Kambe's coupling scheme for a Heisenberg magnet on a graph of six sites and eleven bonds

Site i has spin sᵢ and spin vector Sᵢ (ħ = 1). Find the lowest eigenvalue E₀, and the fields h at which the magnetization jumps when −hΣᵢ Sᵢᶻ is added, for
  (a) H = 5S₁·S₄ + S₁·S₅ + S₁·S₆ + 5S₂·S₄ + S₂·S₅ + S₂·S₆ + 5S₃·S₄ + S₃·S₅ + S₃·S₆ + S₄·S₅ + S₄·S₆, with spin 1/2 on sites 1, 2 and 3; 3/2 on sites 4, 5 and 6
  (b) H = 3S₁·S₄ + S₁·S₅ + S₁·S₆ + 3S₂·S₄ + S₂·S₅ + S₂·S₆ + 3S₃·S₄ + S₃·S₅ + S₃·S₆ + S₄·S₅ + S₄·S₆, with all spins 1
  (c) H = 2S₁·S₄ + S₁·S₅ + S₁·S₆ + 2S₂·S₄ + S₂·S₅ + S₂·S₆ + 2S₃·S₄ + S₃·S₅ + S₃·S₆ + S₄·S₅ + S₄·S₆, with all spins 1/2
  (d) H = −S₁·S₄ + 3S₁·S₅ + 3S₁·S₆ − S₂·S₄ + 3S₂·S₅ + 3S₂·S₆ − S₃·S₄ + 3S₃·S₅ + 3S₃·S₆ + 3S₄·S₅ + 3S₄·S₆, with all spins 1/2

(a) Let A = S₂ + S₃, B = S₁ + A, C = B + S₄, D = S₅ + S₆, S = C + D. Then
  H = 5B·S₄ + C·D = −(5/2)B² + 2C² − (1/2)D² + (1/2)S² − 75/8.
These squares commute, a group of spin p has the square p(p + 1), and only the triangle rule ties their spins. For each spin of each group, keep the least sum of the terms within it, with the spins of its two parts that reach it:
  For A, spin 0 gives 0; 1 gives 0
  For B, spin 1/2 from (1/2, 0) gives −15/8; 3/2 from (1/2, 1) gives −75/8
  For C, spin 0 from (3/2, 3/2) gives −75/8; 1 from (3/2, 3/2) gives −75/8 + 4 = −43/8; 2 from (3/2, 3/2) gives −75/8 + 12 = 21/8; 3 from (3/2, 3/2) gives −75/8 + 24 = 117/8
  For D, spin 0 gives 0; 1 gives −1; 2 gives −3; 3 gives −6
  For S, spin 0 from (0, 0) gives −75/8; 1 from (0, 1) gives −75/8 − 1 + 1 = −75/8; 2 from (0, 2) gives −75/8 − 3 + 3 = −75/8; 3 from (0, 3) gives −75/8 − 6 + 6 = −75/8; 4 from (1, 3) gives −43/8 − 6 + 10 = −11/8; 5 from (2, 3) gives 21/8 − 6 + 15 = 93/8; 6 from (3, 3) gives 117/8 − 6 + 21 = 237/8

So E₀ = −75/8 − 75/8 = −75/4, at total spin 0, 1, 2 or 3. Minimizing each square separately would give −99/4, 32% too low. The slopes of the lower convex hull of the last line are the fields: the magnetization jumps to 4 at h = 8, to 5 at h = 13 and to 6 at h = 18.

(b) With the same groups,
  H = 3B·S₄ + C·D = −(3/2)B² + C² − (1/2)D² + (1/2)S² − 3.
The least partial sums are
  For A, spin 0 gives 0; 1 gives 0; 2 gives 0
  For B, spin 0 from (1, 1) gives 0; 1 from (1, 0) gives −3; 2 from (1, 1) gives −9; 3 from (1, 2) gives −18
  For C, spin 0 from (1, 1) gives −3; 1 from (2, 1) gives −9 + 2 = −7; 2 from (3, 1) gives −18 + 6 = −12; 3 from (3, 1) gives −18 + 12 = −6; 4 from (3, 1) gives −18 + 20 = 2
  For D, spin 0 gives 0; 1 gives −1; 2 gives −3
  For S, spin 0 from (2, 2) gives −12 − 3 = −15; 1 from (2, 2) gives −12 − 3 + 1 = −14; 2 from (2, 2) gives −12 − 3 + 3 = −12; 3 from (2, 2) gives −12 − 3 + 6 = −9; 4 from (2, 2) gives −12 − 3 + 10 = −5; 5 from (3, 2) gives −6 − 3 + 15 = 6; 6 from (4, 2) gives 2 − 3 + 21 = 20

So E₀ = −15 − 3 = −18, at total spin 0. Minimizing each square separately would give −24, 33% too low. The magnetization jumps to 1 at h = 1, to 2 at h = 2, to 3 at h = 3, to 4 at h = 4, to 5 at h = 11 and to 6 at h = 14.

(c) With the same groups,
  H = 2B·S₄ + C·D = −B² + (1/2)C² − (1/2)D² + (1/2)S² − 3/4.
The least partial sums are
  For A, spin 0 gives 0; 1 gives 0
  For B, spin 1/2 from (1/2, 0) gives −3/4; 3/2 from (1/2, 1) gives −15/4
  For C, spin 0 from (1/2, 1/2) gives −3/4; 1 from (3/2, 1/2) gives −15/4 + 1 = −11/4; 2 from (3/2, 1/2) gives −15/4 + 3 = −3/4
  For D, spin 0 gives 0; 1 gives −1
  For S, spin 0 from (1, 1) gives −11/4 − 1 = −15/4; 1 from (1, 1) gives −11/4 − 1 + 1 = −11/4; 2 from (1, 1) gives −11/4 − 1 + 3 = −3/4; 3 from (2, 1) gives −3/4 − 1 + 6 = 17/4

So E₀ = −15/4 − 3/4 = −9/2, at total spin 0. Minimizing each square separately would give −11/2, 22% too low. The magnetization jumps to 1 at h = 1, to 2 at h = 2 and to 3 at h = 5.

(d) With the same groups,
  H = −B·S₄ + 3C·D = (1/2)B² − 2C² − (3/2)D² + (3/2)S² + 3/8.
The least partial sums are
  For A, spin 0 gives 0; 1 gives 0
  For B, spin 1/2 from (1/2, 0) gives 3/8; 3/2 from (1/2, 1) gives 15/8
  For C, spin 0 from (1/2, 1/2) gives 3/8; 1 from (1/2, 1/2) gives 3/8 − 4 = −29/8; 2 from (3/2, 1/2) gives 15/8 − 12 = −81/8
  For D, spin 0 gives 0; 1 gives −3
  For S, spin 0 from (1, 1) gives −29/8 − 3 = −53/8; 1 from (2, 1) gives −81/8 − 3 + 3 = −81/8; 2 from (2, 1) gives −81/8 − 3 + 9 = −33/8; 3 from (2, 1) gives −81/8 − 3 + 18 = 39/8

So E₀ = −81/8 + 3/8 = −39/4, at total spin 1. Minimizing each square separately would give −57/4, 46% too low. The magnetization jumps to 2 at h = 6 and to 3 at h = 9.